Raising a lower bound one operator at a time: 6 electrons in 6 orbitals of triplet meta-xylylene with its C5–C6–C7–H14 dihedral at 120°

Triplet meta-xylylene (C₈H₈, SMILES [CH2]c1cccc([CH2])c1, with its heavy atoms numbered from the left), turned about its C6–C7 bond so that the dihedral C5–C6–C7–H14 is 120° (from 180°). Bond lengths in Å: C2–C3 1.43; C6–C8, C2–C8 1.41. We keep 6 electrons in 6 localized ROHF/6-31G orbitals of the triplet, and freeze the other 50. Filled in the mean field: 1 = σ(C6–C8), 2 = π(C3–C2–C8). Half filled: 3 = p(C7), 4 = p(C1). Empty: 5 = π*(C3–C2–C8), 6 = σ*(C6–C8).

Let a_p and b_p remove an up and a down electron from orbital p, and E_pq = a_p†a_q + b_p†b_q. Then H = Σ h_pq E_pq + ½ Σ (pq|rs) (E_pq E_rs − δ_qr E_ps) is defined by these rounded integrals, with h_pq = h_qp and (pq|rs) = (qp|rs) = (rs|pq). Any others are set to zero. That can drop small repulsion integrals. With that and the rounding, this H is only a model of the active space. Energies are in millihartree.
h11 = −2567, h22 = −1767, h33 = −1338, h44 = −1359, h55 = −1383, h66 = −1407, h12 = 1, h13 = 56, h14 = −3, h15 = 5, h16 = 52, h23 = 42, h24 = 34, h25 = 64, h26 = −4, h34 = −25, h35 = 35, h36 = −74, h45 = 106, h46 = 3, h56 = −3
(11|11) = 726, (11|22) = 281, (11|33) = 278, (11|44) = 198, (11|55) = 296, (11|66) = 668, (22|22) = 374, (22|33) = 156, (22|44) = 287, (22|55) = 394, (22|66) = 283, (33|33) = 516, (33|44) = 126, (33|55) = 159, (33|66) = 281, (44|44) = 432, (44|55) = 302, (44|66) = 202, (55|55) = 436, (55|66) = 299, (66|66) = 666
(12|12) = 7, (13|13) = 9, (14|14) = 3, (15|15) = 10, (16|16) = 151, (23|23) = 3, (24|24) = 47, (25|25) = 88, (26|26) = 5, (35|35) = 3, (36|36) = 7, (45|45) = 46, (56|56) = 8
(11|13) = −43, (11|15) = −4, (11|16) = 6, (11|23) = −17, (11|24) = −47, (11|25) = 23, (11|26) = 3, (11|34) = 9, (11|35) = −17, (11|36) = 27, (11|45) = −47, (22|13) = −14, (22|16) = −38, (22|24) = −3, (22|25) = −73, (22|36) = 13, (22|45) = −6, (33|13) = 23, (33|16) = 29, (33|23) = −10, (33|24) = −21, (33|25) = 10, (33|34) = 4, (33|35) = −10, (33|36) = −25, (33|45) = −20, (44|13) = −8, (44|16) = −22, (44|24) = 79, (44|25) = −15, (44|34) = 5, (44|36) = 8, (44|45) = 79, (55|13) = −16, (55|16) = −45, (55|25) = −88, (55|34) = 3, (55|36) = 15, (55|45) = −4, (66|13) = −37, (66|15) = −4, (66|16) = 9, (66|23) = −17, (66|24) = −45, (66|25) = 21, (66|26) = 3, (66|34) = 9, (66|35) = −17, (66|36) = 26, (66|45) = −46
(12|14) = −5, (12|15) = 8, (12|26) = −5, (12|46) = 3, (12|56) = −6, (13|15) = −3, (13|16) = 12, (13|24) = 3, (13|36) = −6, (13|45) = 3, (14|15) = −6, (14|26) = 3, (14|56) = 4, (15|26) = −6, (15|46) = 4, (15|56) = −8, (16|23) = 6, (16|24) = 5, (16|25) = −3, (16|34) = −5, (16|35) = 6, (16|36) = −16, (16|45) = 7, (23|35) = 3, (24|25) = −12, (24|45) = 43, (25|45) = −9, (26|46) = −3, (26|56) = 6, (36|45) = −3, (46|56) = −4

E₀ is the lowest energy of this finite-basis H for 6 electrons with total spin 1. ⟨H⟩ is linear in the moments γ_pq = ⟨E_pq⟩ and Γ(pq|rs) = ⟨E_pq E_rs⟩ − δ_qr γ_ps, the spin-free one- and two-electron reduced density matrices (RDMs). As H is real, we can take the state to be real, with γ_pq = γ_qp and Γ(pq|rs) = Γ(rs|pq) = Γ(qp|sr). Minimizing ⟨H⟩ over all values of the moments that meet a chosen set of necessary conditions is a semidefinite program, and gives a lower bound (the variational 2-RDM method, or bootstrap).

Our operators are the excitations E_pq, the triplet excitations M_pq = √6 b_p†a_q, the singlet pairs S_pq = b_q a_p + b_p a_q, the triplet pairs T_pq = √6 a_q a_p, the hole pairs S† and T†, and c_p = √2 a_p and c†. The square roots only clear fractions. Averaging a state over all directions of its spin leaves γ and Γ unchanged, so we always do so, for trial states too. Then γ and Γ determine the averages of our operators' products. Normal ordering gives
⟨E_pq†E_rs⟩ = δ_pr γ_qs + Γ(qp|rs)
⟨M_pq†M_rs⟩ = 3δ_pr γ_qs − Γ(qp|rs) − 2Γ(qs|rp)
⟨S_pq†S_rs⟩ = Γ(pr|qs) + Γ(ps|qr)
⟨T_pq†T_rs⟩ = Γ(pr|qs) − Γ(ps|qr)
For holes, add 2δ_pq w_rs + 2δ_rs w_pq − δ_ps w_rq − δ_rq w_ps to each Γ(pq|rs), where w = δ − γ.

The N-representability conditions that we impose are:
- Sum rules, two for the number of electrons and one for the total spin: Σ γ_pp = 6, Σ_r Γ(pq|rr) = 5γ_pq and Σ Γ(pq|qp) = −10.
- Box bounds: 0 ≤ γ_pp ≤ 2, 0 ≤ Γ(pp|qq) ≤ 4, and any other γ is within ±1 and Γ within ±2.
- ⟨A†A⟩ ≥ 0 for each single operator A above.
- The square O†O has ⟨O†O⟩ ≥ 0 for every real combination O of the operators in a chosen basis, so that their moment matrix ⟨A†B⟩ is positive semidefinite. It has a block for each type of operator, and the constant 1 counts as type E. Complete blocks give the P (S, T), Q (S†, T†) and G (E, M) conditions.

This H is small enough to diagonalize, so we do that first. To make a trial state, we take the main kets of the exact lowest state, and optimize and round their amplitudes. This trial state, which we don't normalize, gives an upper bound. In its kets, pq creates the singlet pair a_p†b_q† + a_q†b_p†, pp creates a_p†b_p†, and a lone p creates a_p†.
ψ = 200|11 22 3 4⟩ − 23|11 45 2 3⟩ − 21|11 55 3 4⟩ − 13|22 66 3 4⟩ + 10|11 25 3 4⟩ + 9|11 44 2 3⟩ − 5|11 22 3 5⟩ − 4|11 44 3 5⟩ + 3|11 55 2 3⟩ − 2|22 33 4 6⟩ − 2|22 66 1 4⟩ + |15 26 3 4⟩ − |22 36 1 4⟩ + |45 66 2 3⟩ + |55 66 3 4⟩
Its energy is U ≈ −7280.274, and its correlation energy, counted from its first ket, is 27. The orbitals hold 1.99, 1.96, 1.00, 1.00, 0.04 and 0.01 electrons. By the gap we mean U minus the lower bound, and by a gain or loss a rise or fall of the lower bound. We also solve with complete blocks beforehand, and use that bound and E₀ to judge our progress and decide when to stop.

We start from 61 operators, and add 15 by a quick search that, after each solve, takes the candidate with the highest estimated gain per operator. That gives this basis:
Complete blocks: c, c†
Block E: all but E12, E14, E21, E32, E41, E42, E46, E51, E53, E54, E56, E62, E63, E64 and E65
Block M: M11, M13, M16, M22, M24, M25, M33, M34, M36, M43, M44, M45, M52, M55, M61, M66
Block S: S11, S16, S22, S25, S33, S34, S44, S45, S55, S66
Block S†: S11†, S16†, S22†, S24†, S25†, S33†, S34†, S44†, S55†, S66†
Block T: T16, T25, T34
Block T†: T16†, T25†, T34†
The bound is then −7320.9.

At each step we look for single operators or small groups that would rule out the current minimizer, and shortlist them, mainly by cheap estimates that use ψ. We try each candidate by solving again, and keep the one that raises the bound most per operator. Those that we show or work through are picked afterwards: the winner, and a sample that favours large gains and violations. Choices are made before rounding, and ties or very near ties are broken arbitrarily. Gains, losses and computed bounds follow from the rounded gaps, so a very small gain or loss shows as zero. Moments, matrix entries, weights and other diagnostics are each rounded from unrounded values, so they can disagree in the last digits, or show as zero when small. Numbers are computed in floating point unless they are called proved. Proved bounds are rounded outwards, and the windows between them come from the printed numbers, as do percentages. By the minimizer we mean the optimal moments, taken near their analytic centre if they aren't unique.

In tables, O combines the new operators, and perhaps some already in the basis, so that its square has a negative average at the minimizer.

Steps 1 to 3, showing only what we keep:
step | gap | add | O | ⟨O†O⟩ | in ψ | gain
1 | 40.6 | E54 | E36 − 0.8 E54 | −2.6 | 0.65 | 20.2
2 | 20.38 | S24 | S66 − 0.4 S24 | −0.16 | 0.18 | 4.52
3 | 15.86 | M42 | M16 − 0.2 M42 | −0.11 | 0.14 | 1.69

The dual solution is a certificate: it writes ⟨H⟩ as the bound plus nonnegative terms, such as weighted squares. A term's slack is its value in ψ, so the slacks add up to the gap and show where the bound, or ψ, falls short. In a tight certificate, an operator's square can therefore have a large weight only if the operator nearly annihilates ψ. A certificate's split into squares isn't unique, so squares that we quote in different places can come from different splits.

Step 4. The gap is 14.17. We try 26 candidates, and show 10.
(a) The minimizer has Γ(14|66) = 0.11 (0.00 in ψ; coefficient 0 in ⟨H⟩), γ66 = 0.013, Γ(11|66) = 0.00, Γ(16|61) = 0.00, Γ(16|64) = 0, Γ(44|66) = 0.01 and Γ(46|64) = −0.01. For O = M16 + M46,
⟨O†O⟩ = [3γ66 − 2Γ(11|66) − Γ(16|61)] + [3γ66 − 2Γ(44|66) − Γ(46|64)] − 2[2Γ(14|66) + Γ(16|64)] = 0.04 + 0.03 − 0.44 = −0.37, against 0.039 in ψ.
Adding M46 gains 0.00. The new minimizer satisfies this square mainly by moving Γ(14|66) from 0.108 to 0.027.
(b) The minimizer has Γ(15|46) = −0.24 (0.00 in ψ; coefficient 8 in ⟨H⟩, counting every term with this moment). For A = M16, B = M54 and C = M61,
⟨A†A⟩ = 3γ66 − 2Γ(11|66) − Γ(16|61) = 0.037
⟨A†B⟩ = −2Γ(15|46) − Γ(16|45) = 0.49, ⟨B†B⟩ = 3γ44 − 2Γ(44|55) − Γ(45|54) = 2.87
⟨A†C⟩ = −3Γ(16|16) = 0.44, ⟨B†C⟩ = −2Γ(14|56) − Γ(16|54) = 0.04, ⟨C†C⟩ = 3γ11 − 2Γ(11|66) − Γ(16|61) = 5.96
So O = A − 0.2B − 0.1C has ⟨O†O⟩ = −0.071, against 0.13 in ψ.
Adding M54 gains 1.39.
(c) The minimizer has Γ(16|24) = −0.11 (0.00 in ψ; coefficient 10 in ⟨H⟩) and Γ(45|54) = −0.018 (0.001 in ψ; coefficient 46 in ⟨H⟩). For A = E16, B = E45 and C = E42,
⟨A†A⟩ = γ66 + Γ(16|61) = 0.011
⟨A†B⟩ = Γ(16|54) = −0.001, ⟨B†B⟩ = γ55 + Γ(45|54) = 0.051
⟨A†C⟩ = Γ(16|24) = −0.11, ⟨B†C⟩ = γ25 + Γ(24|45) = −0.22, ⟨C†C⟩ = γ22 + Γ(24|42) = 0.99
So O = A + B + 0.3C has ⟨O†O⟩ = −0.049, against 0.026 in ψ.
Adding E42 gains 1.02.
Gains from other candidates: E32 → 1.22; E53 → 0.84; M14 → 0.00; S13 → 0.69; S23 → 0.41; S13† → 0.34; S35† → 0.55.
We keep M54, which moves an electron from p(C1) to π*(C3–C2–C8) and flips its spin.

Step 5. The gap is 12.78. We try 29 candidates, and show 10.
Slack in each block or other part of the certificate, leaving out any that rounds to zero: single operators 0.8, E 6.9, M 2.7, S 1.3, S† 0.4, c 0.6, c† 0.1.
Terms with most slack, taking at most one from each block: the square of E66 + 0.99 E11 − 0.91 E23 − 0.91 E35 + … with weight 30 has 3.5; the square of M25 − 0.69 M16 + 0.2 M22 − 0.14 M55 + … with weight 66 has 1.4; the square of S45 + 0.26 S25 + 0.25 S44 − 0.24 S55 + … with weight 56 has 1.0.
(a) The minimizer has γ46 = −0.106 (0.00 in ψ; coefficient 6 in ⟨H⟩), Γ(24|62) = 0.10 (0.00 in ψ; coefficient 0 in ⟨H⟩), γ44 = 1.00, γ66 = 0.01, Γ(22|44) = 1.92, Γ(22|46) = −0.064, Γ(22|66) = 0.02, Γ(24|42) = −0.94 and Γ(26|62) = −0.01. For O = M26 + 0.9 M24,
⟨O†O⟩ = [3γ66 − 2Γ(22|66) − Γ(26|62)] + 0.81[3γ44 − 2Γ(22|44) − Γ(24|42)] + 1.8[3γ46 − 2Γ(22|46) − Γ(24|62)] = 0.00 + 0.08 − 0.52 = −0.44, against 0.043 in ψ.
Adding M26 gains 0.00. The new minimizer satisfies this square mainly by moving Γ(22|46) from −0.06 to −0.21.
(b) The minimizer has Γ(33|46) = −0.21 (0.00 in ψ; coefficient 0 in ⟨H⟩), Γ(33|44) = 1.00, Γ(33|66) = 0.01, Γ(34|43) = −0.98, Γ(34|63) = 0.12 and Γ(36|63) = 0.00. For O = S36 + 0.9 S34,
⟨O†O⟩ = [Γ(33|66) + Γ(36|63)] + 0.81[Γ(33|44) + Γ(34|43)] + 1.8[Γ(33|46) + Γ(34|63)] = 0.010 + 0.016 − 0.162 = −0.136, against 0.017 in ψ.
Adding S36 gains 0.26.
(c) The minimizer has Γ(16|23) = −0.19 (0.00 in ψ; coefficient 12 in ⟨H⟩) and γ23 = 0.13 (0.00 in ψ; coefficient 84 in ⟨H⟩). For A = E16, B = E33, C = E22 and D = E32,
⟨A†A⟩ = γ66 + Γ(16|61) = 0.011
⟨A†B⟩ = Γ(16|33) = −0.001, ⟨B†B⟩ = γ33 + Γ(33|33) = 1.00
⟨A†C⟩ = Γ(16|22) = −0.003, ⟨B†C⟩ = Γ(22|33) = 1.94, ⟨C†C⟩ = γ22 + Γ(22|22) = 3.85
⟨A†D⟩ = Γ(16|23) = −0.19, ⟨B†D⟩ = γ23 + Γ(23|33) = 0.26, ⟨C†D⟩ = Γ(22|23) = 0.12, ⟨D†D⟩ = γ22 + Γ(23|32) = 0.97
So O = A − 0.8B + 0.4C + 0.3D has ⟨O†O⟩ = −0.10, against 0.11 in ψ.
Adding E32 gains 1.49.
Gains from other candidates: E53 → 1.21; E62 → 0.16; M14 → 0.00; M46 → 0.00; M63 → 0.81; S23 → 0.67; S45† → 0.95.
We keep E32, which moves an electron from π(C3–C2–C8) to p(C7). To see why E35 and E32 go together, note that E35|11 45 2 3⟩ = E32|11 22 3 4⟩ and E35|11 25 3 4⟩ = E32|11 22 3 4⟩. In ψ, |11 45 2 3⟩, |11 25 3 4⟩ and |11 22 3 4⟩ have amplitudes −23, 10 and 200, so they cancel in E35 + 0.065 E32. Its square averages to 0.010 in ψ, against 0.015 for E35 alone.

Step 6. The gap is 11.29. We try 24 candidates, and show 12.
(a) The minimizer has Γ(16|36) = 0.071 (0.01 in ψ; coefficient −32 in ⟨H⟩), Γ(11|11) = 1.99, Γ(11|13) = 0.01, Γ(11|33) = 1.99, Γ(13|31) = −0.99, Γ(16|16) = −0.147 and Γ(66|66) = 0.0125. For O = S66 − 0.1 S13 + 0.07 S11,
⟨O†O⟩ = 2Γ(66|66) + 0.01[Γ(11|33) + Γ(13|31)] + 0.0098Γ(11|11) − 0.4Γ(16|36) + 0.28Γ(16|16) − 0.028Γ(11|13) = 0.0250 + 0.0100 + 0.0195 − 0.0284 − 0.0412 − 0.0003 = −0.0154, against 0.0068 in ψ.
Adding S13 gains 0.61.
(b) The minimizer has γ46 = −0.102 (0.00 in ψ; coefficient 6 in ⟨H⟩), Γ(24|62) = 0.10 (0.00 in ψ; coefficient 0 in ⟨H⟩), γ44 = 1.00, γ66 = 0.01, Γ(22|44) = 1.92, Γ(22|46) = −0.061, Γ(22|66) = 0.01, Γ(24|42) = −0.94 and Γ(26|62) = −0.01. For O = M26 + 0.9 M24,
⟨O†O⟩ = [3γ66 − 2Γ(22|66) − Γ(26|62)] + 0.81[3γ44 − 2Γ(22|44) − Γ(24|42)] + 1.8[3γ46 − 2Γ(22|46) − Γ(24|62)] = 0.02 + 0.08 − 0.51 = −0.41, against 0.043 in ψ.
Adding M26 gains 0.00. The new minimizer satisfies this square mainly by moving Γ(22|46) from −0.06 to −0.20.
(c) The minimizer has Γ(16|35) = −0.29 (0.00 in ψ; coefficient 12 in ⟨H⟩), γ33 = 1.00, Γ(16|61) = 0.00 and Γ(35|53) = −0.01. For O = E16 + 0.3 E53,
⟨O†O⟩ = [γ66 + Γ(16|61)] + 0.09[γ33 + Γ(35|53)] + 0.6Γ(16|35) = 0.010 + 0.089 − 0.174 = −0.075, against 0.10 in ψ.
Adding E53 gains 1.90.
Gains from other candidates: E14 → 0.18; E42 → 0.93; E62 → 0.21; E63 → 0.93; M46 → 0.00; M51 → 0.10; M63 → 0.83; S36 → 0.25; S45† → 0.86.
We keep E53, which moves an electron from p(C7) to π*(C3–C2–C8).

Step 7. The gap is 9.39. We try 24 candidates, and show 12.
Terms with most slack: the square of E44 − 0.82 E66 − 0.79 E11 + 0.65 E24 + … with weight 78 has 1.5; the square of M25 − 0.44 M16 + 0.25 M22 − 0.14 M55 + … with weight 83 has 1.2; the square of S45 + 0.36 S25 + 0.31 S44 + 0.21 S24 + … with weight 54 has 0.9.
(a) The minimizer has Γ(34|63) = 0.097 (0.00 in ψ; coefficient 0 in ⟨H⟩), Γ(23|36) = 0.056 (0.00 in ψ; coefficient 0 in ⟨H⟩), Γ(23|32) = −0.9970 (−0.987 in ψ; coefficient 3 in ⟨H⟩), γ33 = 1.0007, Γ(23|34) = −0.0042, Γ(34|43) = −0.984 and Γ(36|63) = 0.00. For O = E23 + 0.7 E43 − 0.1 E63,
⟨O†O⟩ = [γ33 + Γ(23|32)] + 0.49[γ33 + Γ(34|43)] + 0.01[γ33 + Γ(36|63)] + 1.4Γ(23|34) − 0.2Γ(23|36) − 0.14Γ(34|63) = 0.0037 + 0.0082 + 0.0100 − 0.0059 − 0.0112 − 0.0136 = −0.0088, against 0.023 in ψ.
Adding E63 gains 1.06.
(b) The minimizer has Γ(16|36) = 0.08 (0.01 in ψ; coefficient −32 in ⟨H⟩). For A = M16, B = M63 and C = M61,
⟨A†A⟩ = 3γ66 − 2Γ(11|66) − Γ(16|61) = 0.037
⟨A†B⟩ = −3Γ(16|36) = −0.230, ⟨B†B⟩ = 3γ33 − 2Γ(33|66) − Γ(36|63) = 2.98
⟨A†C⟩ = −3Γ(16|16) = 0.43, ⟨B†C⟩ = 3γ13 − 2Γ(13|66) − Γ(16|63) = 0.03, ⟨C†C⟩ = 3γ11 − 2Γ(11|66) − Γ(16|61) = 5.96
So O = A + 0.1B − 0.07C has ⟨O†O⟩ = −0.011, against 0.025 in ψ.
Adding M63 gains 0.91.
(c) The minimizer has Γ(14|66) = 0.11 (0.00 in ψ; coefficient 0 in ⟨H⟩), γ66 = 0.013, Γ(11|66) = 0.00, Γ(16|61) = 0.00, Γ(16|64) = 0, Γ(44|66) = 0.01 and Γ(46|64) = −0.01. For O = M16 + M46,
⟨O†O⟩ = [3γ66 − 2Γ(11|66) − Γ(16|61)] + [3γ66 − 2Γ(44|66) − Γ(46|64)] − 2[2Γ(14|66) + Γ(16|64)] = 0.04 + 0.03 − 0.44 = −0.37, against 0.039 in ψ.
Adding M46 gains 0.00. The new minimizer satisfies this square mainly by moving Γ(14|66) from 0.108 to 0.026.
Gains from other candidates: E42 → 1.02; E46 → 0.37; M14 → 0.00; M15 → 0.00; S46 → 0.00; S35† → 0.19; S45† → 0.71; T36 → 0.31; T13† → 0.07.
We keep E63, which moves an electron from p(C7) to σ*(C6–C8).

Step 8. The gap is 8.33. We try 24 candidates, and show 9.
(a) The minimizer has Γ(14|66) = 0.11 (0.00 in ψ; coefficient 0 in ⟨H⟩), γ66 = 0.012, Γ(11|66) = 0.00, Γ(16|61) = 0.00, Γ(16|64) = 0, Γ(44|66) = 0.01 and Γ(46|64) = −0.01. For O = M16 + M46,
⟨O†O⟩ = [3γ66 − 2Γ(11|66) − Γ(16|61)] + [3γ66 − 2Γ(44|66) − Γ(46|64)] − 2[2Γ(14|66) + Γ(16|64)] = 0.04 + 0.03 − 0.44 = −0.37, against 0.039 in ψ.
Adding M46 gains 0.00. The new minimizer satisfies this square mainly by moving Γ(14|66) from 0.107 to 0.026.
(b) The minimizer has Γ(16|24) = −0.12 (0.00 in ψ; coefficient 10 in ⟨H⟩). For A = E16, B = E45 and C = E42,
⟨A†A⟩ = γ66 + Γ(16|61) = 0.012
⟨A†B⟩ = Γ(16|54) = 0.001, ⟨B†B⟩ = γ55 + Γ(45|54) = 0.049
⟨A†C⟩ = Γ(16|24) = −0.12, ⟨B†C⟩ = γ25 + Γ(24|45) = −0.22, ⟨C†C⟩ = γ22 + Γ(24|42) = 1.01
So O = A + B + 0.3C has ⟨O†O⟩ = −0.050, against 0.026 in ψ.
Adding E42 gains 1.06.
Gains from other candidates: E46 → 0.25; E51 → 0.17; M14 → 0.00; S36 → 0.09; S35† → 0.22; S45† → 0.71; T14† → 0.00.
We keep E42, which moves an electron from π(C3–C2–C8) to p(C1).

Step 9. The gap is 7.27. We try 24 candidates, and show 6.
Slack by part: single operators 0.4, E 2.9, M 1.7, S 1.2, S† 0.3, c 0.6, c† 0.2.
The off-diagonal moments that lower the minimizer's energy most, relative to ψ, are Γ(25|25) = −0.24 (−0.20 in ψ; coefficient 88 in ⟨H⟩), Γ(11|24) = 0.139 (0.104 in ψ; coefficient −94 in ⟨H⟩) and Γ(16|16) = −0.144 (−0.128 in ψ; coefficient 151 in ⟨H⟩).
add | O | ⟨O†O⟩ | in ψ | gain
E51 | E13 − 0.1 E45 − 0.06 E51 | −0.0042 | 0.012 | 0.17
M14 | M14 + M16 | −0.28 | 0.039 | 0.00
M15 | M15 + M45 | −0.36 | 0.043 | 0.00
S13† | S13† + 0.9 S34† | −0.17 | 0.015 | 0.08
S45† | S11† − 0.7 S24† − 0.4 S45† | −0.10 | 0.10 | 0.91
T13† | T13† − 0.2 T34† | −0.027 | 0.092 | 0.04
We keep S45†, which puts a singlet pair into p(C1) and π*(C3–C2–C8). The new certificate has S45† in the square of S25† − 0.76 S11† + 0.4 S16† + 0.15 S45† + …, with weight 25, and its cross terms with S45† supply −11 of the coefficient −12 of Γ(14|15) in ⟨H⟩.

Step 10. The gap is 6.36. We try 24 candidates, and show 6.
Terms with most slack: the square of E16 + 0.78 E44 + 0.63 E24 + 0.61 E45 + … with weight 33 has 0.9; the square of M25 − 0.39 M16 − 0.12 M52 − 0.12 M44 + … with weight 96 has 0.7; the square of c6 − 0.11 c5 + 0.09 c4 + 0.03 c2 + … with weight 29 has 0.6.
add | O | ⟨O†O⟩ | in ψ | gain
E14 | E14 − 0.9 E66 | −0.17 | 0.018 | 0.30
E62 | E15 + 0.9 E35 − 0.3 E26 − 0.1 E31 + 0.07 E32 − 0.05 E62 | −0.0038 | 0.021 | 0.17
M46 | M16 + M46 | −0.37 | 0.039 | 0.00
S46 | S16 − S46 | −0.21 | 0.004 | 0.01
T36 | T36 + 0.1 T34 | −0.023 | 0.033 | 0.09
T13† | T13† − 0.2 T34† | −0.030 | 0.092 | 0.04
We keep E14, which moves an electron from p(C1) to σ(C6–C8). Since E14 puts an electron into the nearly full σ(C6–C8), it nearly annihilates ψ, and its square averages to only 0.0043 there. The new certificate has E14 in the square of E14 − 0.17 E15 − 0.05 + …, with weight 28, and its cross terms with E14 supply −10 of the coefficient −12 of Γ(14|51) in ⟨H⟩.

Step 11. The gap is 6.06. We try 25 candidates, and show 11.
(a) The minimizer has γ46 = −0.087 (0.00 in ψ; coefficient 6 in ⟨H⟩), Γ(14|61) = 0.09 (0.00 in ψ; coefficient 0 in ⟨H⟩), γ44 = 1.00, γ66 = 0.01, Γ(11|44) = 1.99, Γ(11|46) = −0.052, Γ(11|66) = 0, Γ(14|41) = −1.00 and Γ(16|61) = 0. For O = M14 + M16,
⟨O†O⟩ = [3γ44 − 2Γ(11|44) − Γ(14|41)] + [3γ66 − 2Γ(11|66) − Γ(16|61)] + 2[3γ46 − 2Γ(11|46) − Γ(14|61)] = 0.02 + 0.03 − 0.49 = −0.44, against 0.039 in ψ.
Adding M14 gains 0.00. The new minimizer satisfies this square mainly by moving Γ(11|46) from −0.05 to −0.17.
(b) The minimizer has Γ(33|46) = −0.18 (0.00 in ψ; coefficient 0 in ⟨H⟩), Γ(34|63) = 0.09 (0.00 in ψ; coefficient 0 in ⟨H⟩), Γ(33|44) = 1.00, Γ(33|66) = 0.011, Γ(34|43) = −0.99 and Γ(36|63) = −0.001. For O = T36 + 0.1 T34,
⟨O†O⟩ = [Γ(33|66) − Γ(36|63)] + 0.01[Γ(33|44) − Γ(34|43)] + 0.2[Γ(33|46) − Γ(34|63)] = 0.012 + 0.020 − 0.054 = −0.022, against 0.033 in ψ.
Adding T36 gains 0.09.
(c) The minimizer has γ11 = 1.99, γ33 = 1.00, Γ(11|11) = 1.99, Γ(11|33) = 1.99, Γ(33|33) = 0.00 and Γ(46|64) = −0.01. For O = E46 + 0.9 E33 − 0.4 E11,
⟨O†O⟩ = [γ66 + Γ(46|64)] + 0.81[γ33 + Γ(33|33)] + 0.16[γ11 + Γ(11|11)] + 1.8Γ(33|46) − 0.8Γ(11|46) − 0.72Γ(11|33) = 0.00 + 0.81 + 0.64 − 0.32 + 0.04 − 1.43 = −0.26, against 0.018 in ψ.
Adding E46 gains 0.35.
Gains from other candidates: E41 → 0.22; E51 → 0.16; M26 → 0.00; M51 → 0.08; S36 → 0.06; S12† → 0.00; S35† → 0.23; T36, T45 and T56 → 0.09.
We keep E46, which moves an electron from σ*(C6–C8) to p(C1). Since E46 takes an electron from the nearly empty σ*(C6–C8), it nearly annihilates ψ, and its square averages to only 0.0043 there. The new certificate has E46 in the square of E46 − 0.8 E14 + 0.12 E26 + 0.17 + …, with weight 23.

Step 12. The gap is 5.71. We try 24 candidates, and show 10.
add | O | ⟨O†O⟩ | in ψ | gain
E51 | E15 − 0.9 E13 − 0.1 E31 + 0.07 E51 | −0.0061 | 0.023 | 0.16
E62 | E66 + 0.86 E11 − 0.62 E22 − 0.6 E55 − 0.5 E44 + 0.07 E62 | −0.0080 | 0.010 | 0.22
E64 | E24 + 0.9 E44 − 0.6 E66 − 0.5 E11 + 0.15 E54 − 0.1 E64 | −0.010 | 0.019 | 0.20
M12 | M12 − 0.8 M16 | −0.11 | 0.042 | 0.00
M26 | M11 − 0.9 M26 | −0.28 | 0.001 | 0.00
M56 | M56 + M66 | −0.089 | 0.026 | 0.00
M63 | M25 + 0.3 M16 − 0.11 M52 − 0.1 M44 + 0.04 M63 | −0.0036 | 0.011 | 0.17
S46† | S44† + 0.5 S24† − 0.1 S46† | −0.014 | 0.012 | 0.13
T14 | T16 + 0.05 T14 | −0.0065 | 0.0080 | 0.08
T46† | T16† + 0.04 T46† | −0.0043 | 0.0053 | 0.03
We keep E62, which moves an electron from π(C3–C2–C8) to σ*(C6–C8).

Step 13. The gap is 5.49. We try 24 candidates, and show 10.
(a) The minimizer has Γ(56|66) = 0.018 (0.000 in ψ; coefficient 0 in ⟨H⟩), Γ(55|66) = 0.021 (0.000 in ψ), γ66 = 0.011, Γ(56|65) = −0.01 and Γ(66|66) = 0.011. For O = M56 + M66,
⟨O†O⟩ = [3γ66 − 2Γ(55|66) − Γ(56|65)] + [3γ66 − 3Γ(66|66)] − 6Γ(56|66) = 0.001 + 0.000 − 0.108 = −0.107, against 0.026 in ψ.
Adding M56 gains 0.00. The new minimizer satisfies this square mainly by moving Γ(56|66) from 0.018 to 0.000.
(b) The minimizer has Γ(13|15) = 0.10 (0.00 in ψ; coefficient −6 in ⟨H⟩). For A = S11†, B = S35† and C = S66†,
⟨A†A⟩ = 4 − 4γ11 + 2Γ(11|11) = 0.023
⟨A†B⟩ = 2Γ(13|15) = 0.20, ⟨B†B⟩ = 2 − γ33 − γ55 + Γ(33|55) + Γ(35|53) = 0.96
⟨A†C⟩ = 2Γ(16|16) = −0.28, ⟨B†C⟩ = 2Γ(36|56) = 0, ⟨C†C⟩ = 4 − 4γ66 + 2Γ(66|66) = 3.98
So O = A − 0.2B + 0.1C has ⟨O†O⟩ = −0.035, against 0.045 in ψ.
Adding S35† gains 0.20.
(c) The minimizer has Γ(11|46) = −0.10 (0.00 in ψ; coefficient 0 in ⟨H⟩) and Γ(14|61) = 0.05 (0.00 in ψ; coefficient 0 in ⟨H⟩). For A = T16 and B = T14,
⟨A†A⟩ = Γ(11|66) − Γ(16|61) = 0.000
⟨A†B⟩ = Γ(11|46) − Γ(14|61) = −0.15, ⟨B†B⟩ = Γ(11|44) − Γ(14|41) = 2.99
So O = A + 0.05B has ⟨O†O⟩ = −0.0075, against 0.0080 in ψ.
Adding T14 gains 0.09.
Gains from other candidates: E41 → 0.11; E51 → 0.16; E64 → 0.16; M26 → 0.00; M63 → 0.14; S13 → 0.06; S46† → 0.08.
We keep S35†, which puts a singlet pair into p(C7) and π*(C3–C2–C8).

Step 14. The gap is 5.29. We try 26 candidates, and show 8.
(a) The minimizer has Γ(36|56) = −0.80 (0.00 in ψ; coefficient 0 in ⟨H⟩), Γ(33|55) = 0.05, Γ(35|53) = −0.04 and Γ(66|66) = 0.01. For O = S35 + S66,
⟨O†O⟩ = [Γ(33|55) + Γ(35|53)] + 2Γ(66|66) + 4Γ(36|56) = 0.01 + 0.02 − 3.20 = −3.17, against 0.03 in ψ.
Adding S35 gains 0.28.
(b) The minimizer has γ55 = 0.05, γ66 = 0.01, Γ(36|63) = 0.00 and Γ(56|65) = −0.01. For O = E36 + E65,
⟨O†O⟩ = [γ66 + Γ(36|63)] + [γ55 + Γ(56|65)] + 2Γ(36|56) = 0.01 + 0.04 − 1.60 = −1.55, against 0.05 in ψ.
Adding E65 gains 0.29.
(c) The minimizer has γ33 = 1.00. For O = E56 + 0.6 E63,
⟨O†O⟩ = [γ66 + Γ(56|65)] + 0.36[γ33 + Γ(36|63)] + 1.2Γ(36|56) = 0.00 + 0.36 − 0.96 = −0.60, against 0.37 in ψ.
Adding E56 gains 0.33.
Gains from other candidates: M26 → 0.00; M56 → 0.00; M65 → 0.26; S12† → 0.01; T12† and T24† → 0.00.
We keep E56, which moves an electron from σ*(C6–C8) to π*(C3–C2–C8).

Step 15. The gap is 4.96. We try 25 candidates, and show 10.
Off the diagonal, the energy is lowered most by Γ(25|25) = −0.24 (−0.20 in ψ; coefficient 88 in ⟨H⟩), Γ(11|24) = 0.133 (0.104 in ψ; coefficient −94 in ⟨H⟩), γ45 = −0.049 (−0.036 in ψ; coefficient 212 in ⟨H⟩) and Γ(16|16) = −0.138 (−0.128 in ψ; coefficient 151 in ⟨H⟩).
add | O | ⟨O†O⟩ | in ψ | gain
E64 | E35 − 0.5 E44 + 0.5 E66 + 0.25 E11 + 0.1 E32 + 0.1 E64 | −0.0046 | 0.023 | 0.13
E65 | E36 + 0.9 E65 − 0.5 E45 | −0.061 | 0.049 | 0.13
M31 | M25 + 0.2 M16 − 0.12 M44 − 0.11 M52 − 0.02 M31 | −0.0010 | 0.0068 | 0.06
M46 | M46 + 0.9 M55 | −0.10 | 0.063 | 0.06
M56 | M56 − 0.9 M55 | −0.18 | 0.075 | 0.09
M63 | M16 + 0.2 M22 + 0.1 M25 − 0.07 M61 − 0.02 M54 + 0.02 M63 | −0.0011 | 0.0057 | 0.15
M65 | M36 − 0.6 M65 | −0.083 | 0.058 | 0.08
S35 | S35 + 0.9 S66 | −0.12 | 0.029 | 0.02
S56 | S25 − 0.9 S56 | −0.051 | 0.0012 | 0.03
S46† | S44† + 0.4 S24† − 0.1 S46† | −0.0076 | 0.010 | 0.07
We keep M63, which moves an electron from p(C7) to σ*(C6–C8) and flips its spin.

Step 16. The gap is 4.81. We try 25 candidates, and show 11.
Slack by part: E 2.72, M 1.34, S 0.23, S† 0.39, c 0.09, c† 0.04.
(a) The minimizer has Γ(36|56) = −0.043 (0.00 in ψ; coefficient 0 in ⟨H⟩), Γ(45|56) = 0.035 (0.00 in ψ; coefficient 0 in ⟨H⟩), γ55 = 0.047, γ66 = 0.011, Γ(36|54) = 0.011, Γ(36|63) = −0.002, Γ(45|54) = 0.00 and Γ(56|65) = −0.008. For O = E36 + 0.8 E65 − 0.5 E45,
⟨O†O⟩ = [γ66 + Γ(36|63)] + 0.64[γ55 + Γ(56|65)] + 0.25[γ55 + Γ(45|54)] + 1.6Γ(36|56) − Γ(36|54) − 0.8Γ(45|56) = 0.009 + 0.025 + 0.012 − 0.069 − 0.011 − 0.028 = −0.062, against 0.042 in ψ.
Adding E65 gains 0.13.
(b) The minimizer has γ56 = 0.022 (0.000 in ψ; coefficient −6 in ⟨H⟩), Γ(55|56) = −0.018 (0.000 in ψ; coefficient 0 in ⟨H⟩), Γ(55|55) = 0.039 (0.022 in ψ) and Γ(55|66) = 0.01. For O = M55 − M56,
⟨O†O⟩ = [3γ55 − 3Γ(55|55)] + [3γ66 − 2Γ(55|66) − Γ(56|65)] − 2[3γ56 − 3Γ(55|56)] = 0.02 + 0.02 − 0.24 = −0.20, against 0.087 in ψ.
Adding M56 gains 0.09.
(c) The minimizer has Γ(35|53) = −0.042 (−0.027 in ψ; coefficient 3 in ⟨H⟩). For A = E35, B = E32 and C = E64,
⟨A†A⟩ = γ55 + Γ(35|53) = 0.0054
⟨A†B⟩ = γ25 + Γ(23|35) = −0.0678, ⟨B†B⟩ = γ22 + Γ(23|32) = 0.95
⟨A†C⟩ = Γ(35|46) = −0.039, ⟨B†C⟩ = Γ(23|64) = 0.00, ⟨C†C⟩ = γ44 + Γ(46|64) = 1.00
So O = A + 0.07B + 0.04C has ⟨O†O⟩ = −0.0010, against 0.012 in ψ.
Adding E64 gains 0.11.
Gains from other candidates: E51 → 0.04; M65 → 0.08; S35 → 0.03; S56 → 0.03; S46† → 0.08; S56† → 0.01; T26 → 0.07; T12†, T14† and T24† → 0.00.
We keep E65, which moves an electron from π*(C3–C2–C8) to σ*(C6–C8).

Step 17. The gap is 4.68. We try 27 candidates, and show 8.
Terms with most slack: the square of M25 − 0.13 M16 − 0.12 M66 − 0.12 M11 + … with weight 106 has 0.7; the square of E44 + 0.74 E45 + 0.71 E24 − 0.67 + … with weight 99 has 0.6; the square of S11† − 0.19 S16† − 0.08 S25† + 0.07 S44† + … with weight 85 has 0.33.
add | O | ⟨O†O⟩ | in ψ | gain
E64 | E44 − 0.7 E66 − 0.5 E11 + 0.2 E24 − 0.1 E64 − 0.05 E42 | −0.0049 | 0.011 | 0.13
M14 | M14 + M22 | −0.13 | 0.078 | 0.00
M26 | M11 − 0.8 M26 | −0.056 | 0.0009 | 0.01
M31 | M25 + 0.2 M16 − 0.12 M44 − 0.11 M52 − 0.03 M31 | −0.0025 | 0.0082 | 0.09
S56 | S34 − S56 | −0.044 | 0.015 | 0.03
S46† | S44† + 0.4 S24† − 0.1 S46† | −0.0075 | 0.010 | 0.14
T12†, T14†, T24† | T14† − T24† + 0.8 T12† | −0.085 | 0.058 | 0.00
T12†, T15†, T24† | T25† + 0.8 T12† − 0.7 T15† − 0.5 T24† | −0.11 | 0.049 | 0.00
We keep S46†, which puts a singlet pair into p(C1) and σ*(C6–C8). The new certificate has S46† in the square of S16† − 0.89 S25† − 0.64 S44† + 0.04 S46† + …, with weight 40, and its cross terms with S46† supply 4.4 of the coefficient 6 of γ46 in ⟨H⟩.

Steps 18 and 19, showing only what we keep:
step | gap | add | O | ⟨O†O⟩ | in ψ | gain
18 | 4.54 | M31 | M25 + 0.7 M16 − 0.11 M44 − 0.1 M52 − 0.03 M31 − 0.03 M61 | −0.0021 | 0.0066 | 0.09
19 | 4.45 | E41 | (no short one found with round coefficients and a sizeable violation) | – | – | 0.08

With 19 operators added, the bound is −7284.64 and the gap is 4.37. We stop here, because little is left to gain in this way.

Gains from completing one block: E → 0.23; M → 0.25; S → 0.28; S† → 0.27; T → 0.07; T† → 0.01.
Completing every block, which gives all of P, Q and G, would leave a gap of 3.71. Adding the T1 and T2 conditions as well, ⟨O†O + OO†⟩ ≥ 0 for every cubic O, would leave 0.625.

To see which of the first 18 choices still matter, we take each out of the final basis in turn:
operators | gain when added | loss if removed now
E54 | 20.2 | 1.74
S24 | 4.52 | 0.41
M42 | 1.69 | 0.54
M54 | 1.39 | 1.76
E32 | 1.49 | 2.22
E53 | 1.90 | 2.25
E63 | 1.06 | 0.22
E42 | 1.06 | 1.39
S45† | 0.91 | 0.74
E14 | 0.30 | 0.37
E46 | 0.35 | 0.30
E62 | 0.22 | 0.12
S35† | 0.20 | 0.46
E56 | 0.33 | 0.17
M63 | 0.15 | 0.16
E65 | 0.13 | 0.19
S46† | 0.14 | 0.12
M31 | 0.09 | 0.10

The sum-of-squares certificate for the conditions that we chose, rounded to rational numbers and verified in exact arithmetic, proves E₀ ≥ −7284.65. These are some of its main squares:
weight | operator | slack
388 | E11 + 0.99 E66 − 0.42 E16 − 3.05 + … | 0.15
256 | E16 + 0.07 E61 + … | 0.26
228 | E44 + 0.81 E55 + 0.79 E22 − 2.6 + … | 0.33
168 | M16 − 0.4 M11 − 0.24 M66 − 0.07 M61 + … | 0.34
113 | M25 − 0.12 M52 − 0.11 M44 + 0.09 M22 + … | 0.64
71 | E22 + 0.99 E55 − 0.62 E24 − 1.99 + … | 0.26
The sum E11 + E66 counts the electrons in σ(C6–C8) and σ*(C6–C8) together, and that number fluctuates much less than its parts: its variance is 0.00019 in ψ, against 0.017 for E11 alone.

With the trial state, we have proved −7284.65 ≤ E₀ ≤ −7280.27, a window of 4.38, or 16% of ψ's correlation energy. Our earlier diagonalization gave E₀ ≈ −7280.79, so the lower bound is off by 3.86 and the upper by 0.52.